The first electron miniband of a GaAs/AlGaAs superlattice with five layers in 22.5 nm

At zero in-plane momentum, an electron's envelope u(z) has H = −(d/dz) p (d/dz) + V, with p = (38.1/m) meV nm² for a relative mass m. These model layers repeat without end:

layer | material | d (nm) | V (meV) | m
1 | Al0.4Ga0.6As | 1 | 330 | 0.1
2 | GaAs | 7 | 0 | 0.067
3 | Al0.4Ga0.6As | 2.5 | 330 | 0.1
4 | GaAs | 10 | 0 | 0.067
5 | Al0.1Ga0.9As | 2 | 85 | 0.075

Enclose miniband 1 for all Bloch vectors, in meV.

All bounds are rounded outwards (lower ones down, upper ones up). Widths, gaps and percentages come from the printed bounds.

A free (Neumann) cut lets u jump, so it can only lower the levels. A hard (Dirichlet) one forces u = 0, and can only raise them. Neither leaves any dependence on the Bloch vector. Cutting all five interfaces leaves boxes with levels V + p(jπ/d)², from j = 0 if free and j = 1 if hard. Here p ≈ 381, 568.7, 381, 568.7, 508 and pπ²/d² ≈ 3760, 115, 602, 56.1, 1253. Rounded outwards, the free levels start 0, 0 and the hard ones 57, 115.

Cutting through the middles of layers 1 and 3 leaves two wells.

between layers | lowest free levels ≥ | lowest hard levels ≤
1 and 3 | 38.21 | 69.38
3 and 1 | 25.20, 97.61 | 30.85, 123.06

Sorted, these put miniband 1 in [25.20, 30.85] and miniband 2 above 38.21, which proves a gap between them.

Each level is certified by a count. A layer's solution with end values u and w gives ⟨H − E⟩ = a(u² + w²) − 2buw, where q = √(|E − V|/p), a = pq cot qd and b = pq/sin qd (hyperbolic if E < V). Adding these forms gives an exact Schur complement, a cyclic matrix in which neighbouring interfaces couple by −b (the last by +b if u is antiperiodic). So the levels below E number Σ ⌊qd/π⌋, over layers with E > V, plus that matrix's negative pivots (Wittrick–Williams).

By Floquet theory the bottom of miniband 1 is the first periodic level. At E = 26.67, with p and q unrounded in the later columns:

layer | E − V | q | qd | a | b
1 | −303.33 | 0.8923 | 0.892 | 477.1204 | 334.7763
2 | 26.67 | 0.2166 | 1.516 | 6.7613 | 123.3361
3 | −303.33 | 0.8923 | 2.231 | 347.8965 | 73.9140
4 | 26.67 | 0.2166 | 2.166 | −83.3231 | 148.6903
5 | −58.33 | 0.3389 | 0.678 | 291.7458 | 235.5503

From the interface before layer 1, the diagonal is 768.8662, 483.8817, 354.6578, 264.5734, 208.4227 and the corner entry −235.5503. These rounded entries have pivots 769, 338, 310, 247, 0.017, of the same signs as the exact ones, so the count is 0 + 0 = 0 and the bottom is above 26.67.

The top of miniband 1 is the first antiperiodic level. At E = 27.64:

layer | E − V | q | qd | a | b
1 | −302.36 | 0.8908 | 0.891 | 476.828 | 334.911
2 | 27.64 | 0.2205 | 1.543 | 3.452 | 125.418
3 | −302.36 | 0.8908 | 2.227 | 347.397 | 74.066
4 | 27.64 | 0.2205 | 2.205 | −92.155 | 155.597
5 | −57.36 | 0.3360 | 0.672 | 291.136 | 235.842

From the interface before layer 1, the diagonal is 767.964, 480.280, 350.849, 255.242, 198.981 and the corner entry 235.842. These rounded entries have pivots 768, 334, 304, 237, −0.10, of the same signs as the exact ones, so the count is 0 + 1 = 1 and the top is below 27.64.

Bisecting on the same count gives the levels for each choice of cut:

cut at | bottom ≥ | top ≤ | excess over the last row's width | time
every interface | 0 | 57 | 5801% | –
every barrier | 25.20 | 30.85 | 485% | 0.2 s
middle of layer 1 only | 26.19 | 29.37 | 229% | 71 ms on average
middle of layer 2 only | 26.47 | 27.82 | 40% | –
middle of layer 3 only | 26.03 | 28.47 | 153% | –
middle of layer 4 only | 23.6 | 50.2 | 2654% | –
middle of layer 5 only | 18.8 | 34.7 | 1546% | –
no cut | 26.670 | 27.636 | – | 57 ms

The free cut in layer 3 loses about 0.64 at the bottom. Adding γu² just after it and subtracting γu² just before it changes nothing in the uncut crystal, but makes the bound 26.482 at γ = 84, 26.670 at γ = 170 and −28.571 at γ = 340 meV nm. These γ are chosen from the uncut crystal's edge state, as about half, once and twice its p(du/dz)/u ≈ 169 there.

With no cut, the bottom is also at most 26.671 and the top at least 27.635, so the width lies in [0.964, 0.966]. Miniband 2 starts in [50.897, 50.898], so the gap above lies in [23.261, 23.263].